Bosons with three-body repulsion on the kagome lattice at filling 2

Each site of the infinite kagome lattice (corner-sharing triangles) holds any number of bosons, n = b†b. A site has 4 neighbours.
H = −Σ_⟨ij⟩ K_ij + Σ u_i, with K_ij = b_i†b_j + h.c. and u = −¾n(n − 1) + 2n(n − 1)(n − 2).
Bound e, the lowest energy per site at mean density ⟨n⟩ = 2.

Bounds and percentage ranges are rounded outwards (lower ends down, upper ends up). Gaps and other percentages come from the printed numbers.

Anderson's bound writes H as a sum of overlapping cluster Hamiltonians h, each at least its lowest level. Single bonds need no chemical potential here. Each h conserves N = Σ n, so small N can be diagonalized (levels at or near the minimum are rounded down, to certified floors). For the tail of large N, h is bounded by a sum of one-site floors, since ±K_ij ≤ n_i + n_j.
A bond has h = −K₁₂ + ¼(u₁ + u₂). On |2, 2⟩, |3, 1⟩, |4, 0⟩ (symmetrized) it is [−3/4, −2√3, 0; −2√3, 15/8, −2; 0, −2, 39/4]. For N = 0…5 the lowest levels are 0, −1, −2.196, −2.991, −3.2442, −2.181. For whole n the floor is 0.5n³ − 1.6875n² + 0.1875n ≥ 2n − 7.125 on each end, so h ≥ 2N − 14.25, which is at least −2.25 from N = 6 on. So e ≥ 2 × (−3.2442) ≥ −6.489.

For the star of bonds around a site, let h be 0.6u − 1.34n at the centre, plus the mean of 0.4u − 0.09n − 2K over its 4 neighbours. For N = 0…15 the lowest levels are 0, −1.879, −4.368, −5.323, −6.106, −6.762, −7.311, −7.755, −8.086, −8.28, −8.2913, −8.047, −7.491, −6.577, −5.235, −3.327. For whole n the floor is 1.2n³ − 4.05n² − 0.49n ≥ 2n − 11.58 on the centre and 0.2n³ − 0.675n² − 0.0475n ≥ 2n − 6.8175 on each of 4 tips, so h ≥ 2N − 38.85, which is at least −6.85 from N = 16 on. The stars add up to H with u replaced by u − 1.43n, so e ≥ 2.86 − 8.2913 ≥ −5.432.

Trial states bound e from above. The best Gutzwiller product of one-site states that was found has probabilities P(0), P(1), … ≈ 0.019, 0.197, 0.560, 0.213, 0.011, <0.001, … with |⟨b⟩| = 1.23. From its unrounded amplitudes, on-site energy 1.1882 and hopping −6.0256 give e ≤ −4.837. Products of clusters of 2 sites, holding 1/4 of the bonds, give −4.881. Those of 3 sites, holding 1/2 of the bonds, give −4.943.

In the table, a cluster's bonds first have equal weights within a class, each with its share of its ends. Then each u, n and bond gets its own weight. The chemical potential is optimized for every entry. Sectors up to the listed N are certified one by one, on symmetric states, which hold the lowest level by Perron–Frobenius. A double star is a bond and every bond that touches it. A star's rim is the bonds among its tips. 'With all neighbours' adds every adjacent site, and all bonds among them. Gaps from the reweighted bounds to −4.943 are relative to T = 6.08, the size of the hopping energy in the cluster product.
clusters | sites | N ≤ | states in the largest sector | e ≥ (equal) | e ≥ (reweighted) | gap | seconds
bonds | 2 | 24 | 13 | −6.489 | −6.489 | 25% | 0.07
triangles | 3 | 10 | 14 | −5.865 | −5.865 | 15% | 0.04
stars | 5 | 15 | 295 | −5.452 | −5.432 | 8.0% | 0.3
stars with their rims | 5 | 15 | 610 | −5.508 | −5.431 | 8.0% | 0.4
double stars | 7 | 21 | 46627 | −5.344 | −5.309 | 6.0% | 37
bonds with all neighbours | 7 | 21 | 46627 | −5.399 | −5.309 | 6.0% | 38

Once averaged over the lattice's symmetries, a state has the same ⟨n⟩, ⟨u⟩ and ⟨K⟩ throughout each class, and reweighting exploits that. The optimum of the equally weighted double stars has these uncertified averages:
part | averages | its best share of the class's u or K
α: 2 sites of degree 4 | ⟨n⟩ = 2.00, ⟨u⟩ = 1.09 | 0.69
β: 1 site of degree 2 | ⟨n⟩ = 2.00, ⟨u⟩ = 0.94 | 0.12
γ: 4 sites of degree 1 | ⟨n⟩ = 2.00, ⟨u⟩ = 0.71 | 0.19
1 bond α–α | ⟨K⟩ = 3.05 | 0.26
2 bonds α–β | ⟨K⟩ = 3.16 | 0.25
4 bonds α–γ | ⟨K⟩ = 3.17 | 0.49
After reweighting, ⟨u⟩ = 0.98 on sites and ⟨K⟩ = 3.15 on bonds. Leaving the weights of n, of u or of the bonds unoptimized gives −5.320, −5.338 or −5.331. With all weights free, also making equivalent sites agree on every P(n) up to n = 5 gives −5.308. At the reweighted optimum (−5.309) the 7-site cluster has N = 14, and P(n) ≈ 0.016, 0.189, 0.583, 0.204, 0.008, <0.001, … on a site of degree 4, against 0.018, 0.195, 0.566, 0.211, 0.010, <0.001, … in the cluster product. Thus −5.308 ≤ e ≤ −4.943, and the Gutzwiller bound is too high by 1.7% to 7.8% of T.

With the hopping scaled by s, using reweighted stars with their rims:
s | e ≥ | Gutzwiller e ≤ | its largest |⟨b⟩|
1/4 | −1.711 | −1.500 | 0
1/2 | −2.567 | −2.147 | 1.04
3/4 | −3.900 | −3.393 | 1.17
5/4 | −7.064 | −6.388 | 1.26
3/2 | −8.759 | −8.009 | 1.28
2 | −12.271 | −11.391 | 1.31
As e is concave in s, the true hopping energy at s = 1 is at least (−12.271 + 4.943)/1 = −7.328 and at most (−4.943 + 2.567)/0.5 = −4.752.